Casimir bounds for Fe₅ as an edge-capped square

All 5 sites are Fe³⁺ (s = 5/2). H = Σ J Sᵢ·Sⱼ over 6 bonds (model values, cm⁻¹):
J = 40 on 1–5, 2–5
J = 10 on 1–2, 1–4, 2–3, 3–4
Bound E₀, the lowest of its 7776 energies, by splitting H into solvable pieces.

Bounds are rounded outwards (lower ones down, upper ones up). Gaps, the slack and its shares come from the printed numbers.

If H is a sum of pieces, E₀ is at least the sum of their lowest eigenvalues. S(A) sums the spins on the sites A, so S(A)² = Σ s(s+1) + 2Σ Sᵢ·Sⱼ. Two such spins of sizes a and b, coupled to c (written a ⊗ b → c), have S(A)·S(B) = [c(c+1) − a(a+1) − b(b+1)]/2. Images are under (1 2)(3 4).

Minimizing each bond, E₀ ≥ −4×10×(5/2)×(5/2 + 1) − 2×40×(5/2)×(5/2 + 1) = −1050. That would need S₁·S(2,4,5) = −3×8.75 = −26.25, below its minimum −21.25.

A star is a site with some of its neighbours. A linear program shares the couplings among stars:
  5 S₁·S(2,4,5) ≥ −5×(5/2)×(15/2 + 1) = −106.25; likewise S₂·S(1,3,5)
  5 S₃·S(2,4) ≥ −5×(5/2)×(5 + 1) = −75; likewise S₄·S(1,3)
  35 S₅·S(1,2) ≥ −35×(5/2)×(5 + 1) = −525
Pairs in several pieces get their full J: 2×5 = 10 on 1–2, 1–4, 3–4; 35 + 5 = 40 on 1–5 (and pairs equivalent by symmetry). So E₀ ≥ −2×106.25 − 2×75 − 525 = −887.5. No weights do better: ⟨Sᵢ·Sⱼ⟩ = −7.5 on 1–2, 1–5, 2–5; −6.25 on 1–4, 2–3; −8.75 on 3–4 obeys all such inequalities at this energy. But it makes S(1,2,5)² = 26.25 + 2×(−3×7.5) = −18.75, below its minimum 0.75.

Adding triangles:
  5 S₁·S(4,5) ≥ −5×(5/2)×(5 + 1) = −75; likewise S₂·S(3,5)
  5 S(1,2,5)² ≥ 5×(1/2)×(3/2) = 3.75
  5 S₃·S(2,4) ≥ −5×(5/2)×(5 + 1) = −75; likewise S₄·S(1,3)
  25 S₅·S(1,2) ≥ −25×(5/2)×(5 + 1) = −375
Pairs in several pieces get their full J: 2×5 = 10 on 1–4, 3–4; 25 + 10 + 5 = 40 on 1–5 (and pairs equivalent by symmetry). Subtract the squares' s(s+1) terms, 15×8.75 = 131.25. So E₀ ≥ −2×75 + 3.75 − 2×75 − 375 − 131.25 = −802.5. Bicliques such as S(1,3)·S(2,4) gain nothing.

S(A)², S(B)² and S(A)·S(B) commute, so mixed pieces are solvable too, bonded or not:
  2.7 S(1…5)² ≥ 2.7×(1/2)×(3/2) = 2.025
  −5.4 S₁·S(2,3) + 2.3 S(2,3)² is least at 5/2 ⊗ 2 → 9/2: −5.4×5 + 2.3×6 = −13.2 [2 images]
  34.6 S₅·S(1,2) + 7.7 S(1,2)² is least at 5/2 ⊗ 5 → 5/2: 34.6×(−15) + 7.7×30 = −288
  −5.4 S₅·S(3,4) + 2.3 S(3,4)² is least at 5/2 ⊗ 2 → 9/2: −5.4×5 + 2.3×6 = −13.2
Pairs in several pieces get their full J: 15.4 + 5.4 − 2×5.4 = 10 on 1–2; 5.4 − 5.4 = 0 on 1–3, 3–5; 5.4 + 4.6 = 10 on 1–4, 3–4; 34.6 + 5.4 = 40 on 1–5 (and pairs equivalent by symmetry). Subtract the squares' s(s+1) terms, 42.7×8.75 = 373.625. So E₀ ≥ 2.025 − 2×13.2 − 288 − 13.2 − 373.625 = −699.2.

Any state's mean energy bounds E₀ from above. A collinear state with 3, 5 down frustrates 1–2, 1–4 and gives −2×250 − 2×62.5 + 2×62.5 = −500. In a coupled state Sᵢ acts as gᵢS(A) (projection theorem), with g = 1 at first. Joining A to B adds the energy K times the product S(A)·S(B), where K = Σ J gᵢgⱼ over the bonds between them:
  Align S(1,2) to 5: g = 1/2, inner bonds 10×6.25 = 62.5.
  S₃ with S₄, 5/2 ⊗ 5/2 → 2: product (6 − 8.75 − 8.75)/2 = −5.75, K = 10, energy −57.5; g scales by 1/2 and 1/2.
  S(3,4) with S₅, 2 ⊗ 5/2 → 9/2: product (24.75 − 6 − 8.75)/2 = 5, K = 0, energy 0; g scales by (6 + 5)/24.75 = 4/9 and 5/9.
  S(1,2) with S(3,4,5), 5 ⊗ 9/2 → 1/2: product (0.75 − 30 − 24.75)/2 = −27, K = 2×10×(2/9)×(1/2) + 2×40×(1/2)×(5/9) = 220/9, energy −660.
So E₀ ≤ 62.5 − 57.5 − 660 = −655, with S = 1/2.

method | certified E₀ | relative gap to −683.04
6 bonds | ≥ −1050.00 | 54%
+ 11 stars | ≥ −887.50 | 30%
+ 1 triangle | ≥ −802.50 | 17%
+ 1 biclique | ≥ −802.50 | 17%
5 pieces as above | ≥ −699.20 | 2.4%
best mixed pieces found (<0.1 s) | ≥ −699.10 | 2.4%
SDP, ⟨O†O⟩ ≥ 0 for O linear in the spins (6 moments, <0.1 s) | ≥ −770.90 | 13%
SDP, O quadratic (37 moments, <0.1 s) | ≥ −686.79 | 0.55%
collinear | ≤ −500.00 | 27%
coupled | ≤ −655.00 | 4.1%
diagonalization (blocks ≤ 120, <0.1 s) | −683.05 to −683.04 | 0

Uncertified ⟨Sᵢ·Sⱼ⟩, averaged over images, in the ground state (coupled state in brackets): 4.50 (6.25) on 1–2, −5.01 (−3.00) on 1–4, −7.05 (−7.50) on 1–5, −6.41 (−5.75) on 3–4. The last split's slack, −683.04 + 699.2 = 16.16, divides among its pieces by how far their means in that state (from unrounded correlations) exceed their minima:
piece | mean | minimum | share with images
−5.4 S₁·S(2,3) + 2.3 S(2,3)² | −8.25 | −13.2 | 61%
34.6 S₅·S(1,2) + 7.7 S(1,2)² | −283.6 | −288 | 27%
−5.4 S₅·S(3,4) + 2.3 S(3,4)² | −11.35 | −13.2 | 11%
2.7 S(1…5)² | 2.025 | 2.025 | 0%
Rounding makes the shares total 99%.

Diagonalization finds S = 1/2 for the ground state. It puts other total spins, led by 3/2, above −670.49, so at least 12.55 cm⁻¹ higher.